Counting the bound states of the Woods–Saxon well of radius 4

In the continuum in three dimensions, H = −∇² + V(r) (ħ = 1, mass ½), with V(r) = −12/(1 + e^(r − 4)). For E = 0, −3 and −6, limit the number N(ℓ) of levels below E with angular momentum ℓ, and the total Σ(2ℓ + 1)N(ℓ).

Limits and their constants are rounded outwards to the digits shown (lower ones down, upper ones up), before being turned into whole counts; bounds on q may have an extra margin. The tables' limits and the percentages come from the printed numbers.

In t = ln r, N(ℓ) counts the levels of −d²/dt² − q below −λ², where λ = ℓ + ½ and q = r²(E − V). At E = 0, q = 12r²/(1 + e^(r − 4)), which peaks at r ≈ 4.0. As q ≤ 96.01 ≤ 10.5², only ℓ ≤ 9 can count (Hardy). Each nodal interval needs its own share of ∫q₊^p dt, where q₊ = max(q, 0) (Bargmann for p = 1, otherwise Glaser–Martin–Grosse–Thirring):
∫q₊ dt ≈ 115.5204, times 1/2, gives N ≤ 57.77/λ
∫q₊² dt ≈ 7289.8, times 3/16, gives N ≤ 1366.84/λ³
∫q₊⁴ dt ≈ 4.5539×10⁷, times 945/8192, gives N ≤ 5254000/λ⁷
∫√q₊ dt ≈ 18.690, times 2/π, gives N ≤ 11.90, as V is monotonic (Calogero–Cohn)
Solvable wells in t, with y ∝ r^b, give both limits. Morse's c + A(2y − y²) has ⌈(√A − √(λ² − c))/|b| − ½⌉ levels. Pöschl and Teller's c + Ay/(1 + y)² has ⌈(√(A + b²/4) − 2√(λ² − c))/b − ½⌉ levels. A negative count means none. Interval arithmetic proves:
(a) Aimed at ℓ = 6, y = (r/4)^(3/4) allows q ≥ −230.54 + 320(2y − y²), so N ≥ ⌈23.351 − 4√(λ² + 230.54)/3⌉.
(b) Aimed at ℓ = 0, y = (r/4)² allows q ≥ −0.08 + 95(2y − y²), so N ≥ ⌈4.373 − √(λ² + 0.08)/2⌉.
(c) Aimed at ℓ = 6, y = (r/3.8)⁴ allows q ≤ 21.12 + 320y/(1 + y)², so N ≤ ⌈4.000 − √(λ² − 21.12)/2⌉ for λ² > 21.12.
(d) Aimed at ℓ = 0, y = (r/3.2)^(5/2) allows q ≤ 0.06 + 440y/(1 + y)², so N ≤ ⌈7.906 − 4√(λ² − 0.06)/5⌉.
The table has the three integral limits that depend on λ, which are to be rounded down, and the lettered ones, which are to be rounded up. Then come the range that all the limits prove, Calogero and Cohn's included, and the true N from a validated node count.
ℓ | p=1 | p=2 | p=4 | (a) | (b) | (c) | (d) | proved | N
0 | 115.6 | 11000 | 673000000 | 3.09 | 4.08 | none | 7.56 | 5–8 | 6
1 | 38.6 | 405 | 308000 | 3.007 | 3.60 | none | 6.73 | 4–7 | 5
2 | 23.2 | 87.5 | 8610 | 2.83 | 3.11 | none | 5.92 | 4–6 | 4
3 | 16.6 | 31.9 | 817 | 2.57 | 2.61 | none | 5.12 | 3–6 | 4
4 | 12.9 | 14.9997 | 141 | 2.23 | 2.11 | none | 4.32 | 3–5 | 3
5 | 10.6 | 8.22 | 34.6 | 1.81 | 1.61 | 2.49 | 3.52 | 2–3 | 3
6 | 8.89 | 4.98 | 10.8 | 1.32 | 1.11 | 1.71 | 2.71 | 2 | 2
7 | 7.71 | 3.24 | 3.94 | 0.77 | 0.62 | 1.04 | 1.91 | 1–2 | 1
8 | 6.80 | 2.23 | 1.64 | 0.14 | 0.12 | 0.43 | 1.11 | 1 | 1
9 | 6.09 | 1.60 | 0.76 | −0.53 | −0.38 | −0.15 | 0.31 | 0 | 0
The total, 187, is bracketed by 5 + 12 + 20 + 21 + 27 + 22 + 26 + 15 + 17 = 165 and 8 + 21 + 30 + 42 + 45 + 33 + 26 + 30 + 17 = 252. For ℓ ≤ 9, Bargmann alone allows 1099, and all the integrals 477. Numerically, as λ rises from ½, N drops at λ ≈ 0.835, 2.419, 4.013, 5.631, 7.282 and 8.973. These have Σλ ≈ 29.153 and Σλ³ ≈ 1366.5, which are 50% and 99.98% of their Lieb–Thirring limits, 57.77 and 1366.84.

At E = −3, q = 12r²/(1 + e^(r − 4)) − 3r², which peaks at r ≈ 3.4 and vanishes at 5.10. As q ≤ 54.89 ≤ 7.5², only ℓ ≤ 6 can count. The integrals are about 55.217, 2019.7, 4169800 and 11.705, so N ≤ 27.61/λ, 378.7/λ³, 481100/λ⁷ and 7.46.
(a) Aimed at ℓ = 0, y = (r/3.4)² allows q ≥ −0.04 + 51(2y − y²), so N ≥ ⌈3.070 − √(λ² + 0.04)/2⌉.
(b) Aimed at ℓ = 4, y = (r/3.2)⁴ allows q ≤ 10.12 + 188y/(1 + y)², so N ≤ ⌈2.965 − √(λ² − 10.12)/2⌉ for λ² > 10.12.
(c) Aimed at ℓ = 0, y = (r/3.1)^(5/2) allows q ≤ 0.15 + 224y/(1 + y)², so N ≤ ⌈5.508 − 4√(λ² − 0.15)/5⌉.
ℓ | p=1 | p=2 | p=4 | (a) | (b) | (c) | proved | N
0 | 55.3 | 3030 | 61600000 | 2.80 | none | 5.26 | 3–6 | 3
1 | 18.5 | 113 | 28200 | 2.31 | none | 4.35 | 3–5 | 3
2 | 11.1 | 24.3 | 789 | 1.81 | none | 3.54 | 2–4 | 2
3 | 7.89 | 8.84 | 74.8 | 1.31 | 2.24 | 2.73 | 2–3 | 2
4 | 6.14 | 4.16 | 12.9 | 0.81 | 1.38 | 1.93 | 1–2 | 1
5 | 5.02 | 2.28 | 3.17 | 0.31 | 0.73 | 1.12 | 1 | 1
6 | 4.25 | 1.38 | 0.99 | −0.19 | 0.14 | 0.32 | 0 | 0
The total, 56, is bracketed by 3 + 9 + 10 + 14 + 9 + 11 = 56 and 6 + 15 + 20 + 21 + 18 + 11 = 91.

At E = −6, q = 12r²/(1 + e^(r − 4)) − 6r², which peaks at r ≈ 2.8 and vanishes at 4.00. As q ≤ 25.3 ≤ 5.5², only ℓ ≤ 4 can count. The integrals are about 24.380, 407.73, 177930 and 7.6928, so N ≤ 12.19/λ, 76.45/λ³, 20530/λ⁷ and 4.90.
(a) Aimed at ℓ = 0, y = (r/2.8)² allows q ≥ −0.07 + 23(2y − y²), so N ≥ ⌈1.897 − √(λ² + 0.07)/2⌉.
(b) Aimed at ℓ = 3, y = (r/2.7)⁴ allows q ≤ 4.89 + 84y/(1 + y)², so N ≤ ⌈1.846 − √(λ² − 4.89)/2⌉ for λ² > 4.89.
(c) Aimed at ℓ = 0, y = (r/2.2)³ allows q ≤ 0.2 + 128y/(1 + y)², so N ≤ ⌈3.305 − 2√(λ² − 0.2)/3⌉.
ℓ | p=1 | p=2 | p=4 | (a) | (b) | (c) | proved | N
0 | 24.4 | 612 | 2630000 | 1.61 | none | 3.16 | 2–4 | 2
1 | 8.13 | 22.7 | 1210 | 1.13 | none | 2.36 | 2–3 | 2
2 | 4.88 | 4.90 | 33.7 | 0.64 | 1.27 | 1.67 | 1–2 | 1
3 | 3.49 | 1.79 | 3.20 | 0.14 | 0.49 | 0.991 | 1 | 1
4 | 2.71 | 0.84 | 0.55 | −0.36 | −0.11 | 0.32 | 0 | 0
The total, 20, is bracketed by 2 + 6 + 5 + 7 = 20 and 4 + 9 + 10 + 7 = 30.